⁸³Nb in the p1/2–g9/2 shell model with a surface delta force

⁸³Nb is modelled as three protons and four neutrons outside an inert ⁷⁶Sr core, in the finite basis of the orbits 1p1/2 and 0g9/2 at ε = 0 and 0.9 MeV. They interact only through the surface delta force −4πA δ(Ω₁₂), with all radial integrals set to 1 and A = 0.3 MeV for pairs of isospin 0 and 0.2 MeV for isospin 1. Bound the ground-state energy E, the lowest of 6,918 levels.

After allowing for any numerical error, bounds are rounded outwards (lower ones down, upper ones up). Gaps come from the printed numbers, and each set of other percentages is rounded to sum to 100%, counting any unlisted rest.

Diagonal elements of the interaction V, in MeV:
p1/2–p1/2, J = 0, 1: −0.20, −0.30
p1/2–g9/2, J = 4, 5: −0.60, −0.33 (T = 0) and 0, −0.18 (T = 1)
g9/2–g9/2, J = 0…9: −1.00, −0.77, −0.24, −0.34, −0.13, −0.27, −0.07, −0.30, −0.04, −0.54
Between J = 0 pairs in p1/2, g9/2, V ≈ [−0.20, −0.45; −0.45, −1.00].

Average over all determinants of protons (p1/2)² (g9/2)¹, neutrons (p1/2)² (g9/2)². Pair counts times means of the unrounded V, isospin 0 then 1, are 3·(−0.300) + 3·(−0.200) for p1/2–p1/2, 3·(−0.450) + 9·(−0.100) for p1/2–g9/2 and 1.1·(−0.409) + 1.9·(−0.111) for g9/2–g9/2. With Σε = 2.7, this centroid gives E ≤ −1.71.

H is the sum over 21 pairs of V + (ε₁ + ε₂)/6, whose lowest eigenvalues, with their (J, T), are at least −0.963 (0⁺, 1), −0.748 (1⁺, 0), −0.451 (4⁻, 0) and −0.245 (9⁺, 0). So E ≥ 21·(−0.963) ≥ −20.23. By Sasaki's bound one pair state holds at most (7 − 1)/2 = 3 pairs, so filling the multiplets gives E ≥ 9·(−0.963) + 9·(−0.748) + 3·(−0.451) ≥ −16.76.

Minimizing ⟨H⟩ over two-body density matrices that obey necessary conditions gives a lower bound. Coupled to good angular momentum, the matrix has 18 entries, with ⟨T²⟩ ≥ 3/4. D, Q and G require ⟨O†O⟩ ≥ 0 for O = aa, a†a† and a†a, and T1 and T2 require ⟨O†O + OO†⟩ ≥ 0 for a†a†a† and a†a†a, in blocks labelled by the rank, parity and isospin of O. Where a row's optimum clearly violates a block not yet imposed, one is named.
conditions | blocks, largest size | E ≥ | gap | violated eigenvalue | time
D | 14, 2 | −20.21 | 916% | G(1⁺, 0): −2.2 | 10 ms
DQ | 28, 2 | −20.21 | 916% | G(1⁺, 0): −2.2 | 30 ms
DG | 38, 2 | −5.15 | 89% | Q(1⁺, 0): −0.20 | 30 ms
DQG | 52, 2 | −4.94 | 77% | T2(1/2⁻, 1/2): −0.16 | 40 ms
+T1 | 93, 5 | −4.91 | 76% | T2(3/2⁻, 1/2): −0.13 | 80 ms
+T2 | 140, 16 | −4.37 | 46% | – | 0.2 s
From above, Hartree–Fock (0.1 s) gives −2.41 and diagonalization in the better parity sector (3,471 states, 0.1 s) gives −3.53. So −4.37 ≤ E ≤ −3.53 MeV, with the lower bound from the +T2 row, whose own certificate isn't printed. Gaps to that upper bound are shares of 1.82 MeV, the trial state's gain below the centroid.

In the trial state, the DQG certificate's squares make up its gap of 1.41 MeV (G 79%, D 16%, Q 5%). Of its 24 G blocks, these matter most. Listed, from unrounded values, are the lowest eigenvalue at the DQ optimum, the MeV lost if the block is dropped, its squares' value in the trial state, and the main transitions in its leading square.
block | eigenvalue | loss | value | transitions
(1⁺, 0) | −2.24 | 0.96 | 0.13 | 97% g9/2→g9/2
(1⁺, 1) | −0.45 | 0.63 | 0.28 | 70% g9/2→g9/2, 30% p1/2→p1/2
(5⁻, 0) | −1.70 | 0.48 | 0.25 | 72% g9/2→p1/2, 28% p1/2→g9/2
(3⁺, 0) | −1.30 | 0.35 | 0.10 | 100% g9/2→g9/2
(5⁺, 0) | −1.30 | 0.20 | 0.29 | 100% g9/2→g9/2
(4⁻, 0) | −1.70 | 0.093 | 0.03 | 91% g9/2→p1/2, 9% p1/2→g9/2

The orbits' occupations (uncertified), and the number of pairs in the fullest J = 0 isotriplet, with I the total spin:
optimum | p1/2 | g9/2 | pairs | ⟨I²⟩
DQ | 1.79 | 5.21 | 21.00 | −651.2
DQG | 2.47 | 4.53 | 2.80 | 6.2
+T1 | 2.57 | 4.43 | 3.01 | 0.4
+T2 | 3.24 | 3.76 | 2.91 | 1.7
Hartree–Fock | 4.00 | 3.00 | 3.00 | 33.8
diagonalization | 3.29 | 3.71 | 2.69 | 24.8

The lowest level of each of these spins, with the same H, has these two lower bounds and upper bound:
I | DQG | +T2 | E ≤
1/2 | −4.93 | −4.37 | −3.40
3/2 | −4.94 | −4.37 | −2.77
5/2 | −4.94 | −4.33 | −2.87
7/2 | −4.93 | −4.29 | −2.69
9/2 | −4.90 | −4.23 | −3.53
11/2 | −4.86 | −4.16 | −2.74
13/2 | −4.81 | −4.07 | −2.56
These figures can't order I = 1/2, 3/2, 5/2, 7/2, 11/2 or 13/2 against I = 9/2.